Frustrating spins 1/2 on a pair of butterflies linked at the bodies

All 8 sites have spin s = 1/2. H = Σ J Sᵢ·Sⱼ over 12 bonds:
J = 2 on 1–5, 2–3, 2–4, 2–6, 6–7, 6–8
J = 1 on 1–2, 5–6
J = x on 1–3, 1–4, 5–7, 5–8
As x rises from 0, bound the first point x* at which the ground state's total spin changes.

Bounds are rounded outwards (lower ones down, upper ones up), and the intercepts and slopes of the states' lines are rounded up.

Write H = A + xB. For x ≤ 0, Lieb–Mattis applies to the sublattices {1,3,4,6} and {2,5,7,8}, of spins 4×1/2 = 2 and 4×1/2 = 2, so S = 0. Let E be the lowest energy with S = 0, and F that of the other 4 sectors. Certified diagonalization (<0.1 s) gives, at x = 0:
S | multiplets | energy ≥ | slope ⟨B⟩ ≤
0 | 14 | −5.964 | 0.469
1 | 28 | −5.751 | 0.360
2 | 20 | −4.182 | 0.903
3 | 7 | −1.587 | 0.998
The one sector left out has energy ≥ 3.499.

Split B into solvable pieces, with S(…) summing spins:
  S₁·S(3,4) ≥ −(1/2)×(1 + 1) = −1; likewise S₅·S(7,8)
So B ≥ −2×1 = −2. By Weyl, F ≥ −5.751 − 2x while E's state at x = 0 gives E ≤ −5.963 + 0.469x, so x* ≥ 0.212/2.469 ≥ 0.0858.

E and F are concave, so they lie above their chords and below their states' lines ⟨A⟩ + x⟨B⟩. The spin holds while one of E's lines is under F's chords, and has changed once one of F's lines is under E's chords.
x = 2: E ≥ −7.972 with line −4.252 − 1.859x, and F ≥ −6.694 (S = 1) with line −3.953 − 1.369x.
  −5.963 + 0.469x minus F's chord is −0.212 at 0 and 1.669 at 2, so x* ≥ 2×0.212/1.881 ≥ 0.22.
x = 1: E ≥ −6.302 with line −5.016 − 1.285x, and F ≥ −5.785 (S = 1) with line −5.333 − 0.45x.
  −5.963 + 0.469x minus F's chord is −0.212 at 0 and 0.291 at 1, so x* ≥ 1×0.212/0.503 ≥ 0.42.
x = 0.5: E ≥ −5.892 with line −5.746 − 0.289x, and F ≥ −5.665 (S = 1) with line −5.649 − 0.029x.
  [0, 0.5] is safe: at worst, where two of E's lines meet at 0.217/0.758, −5.828 < −5.702.
  [0.5, 1] is safe: at worst, at 0.5, −5.890 < −5.665.
  [1, 2] is safe: at worst, at 1, −6.301 < −5.785.

So S = 0 for every x up to 2, and x* is larger, if it exists. Classical spins start to cant near 0.400. Further diagonalization finds a ground state with S = 0 at x = 3, 5 and 10.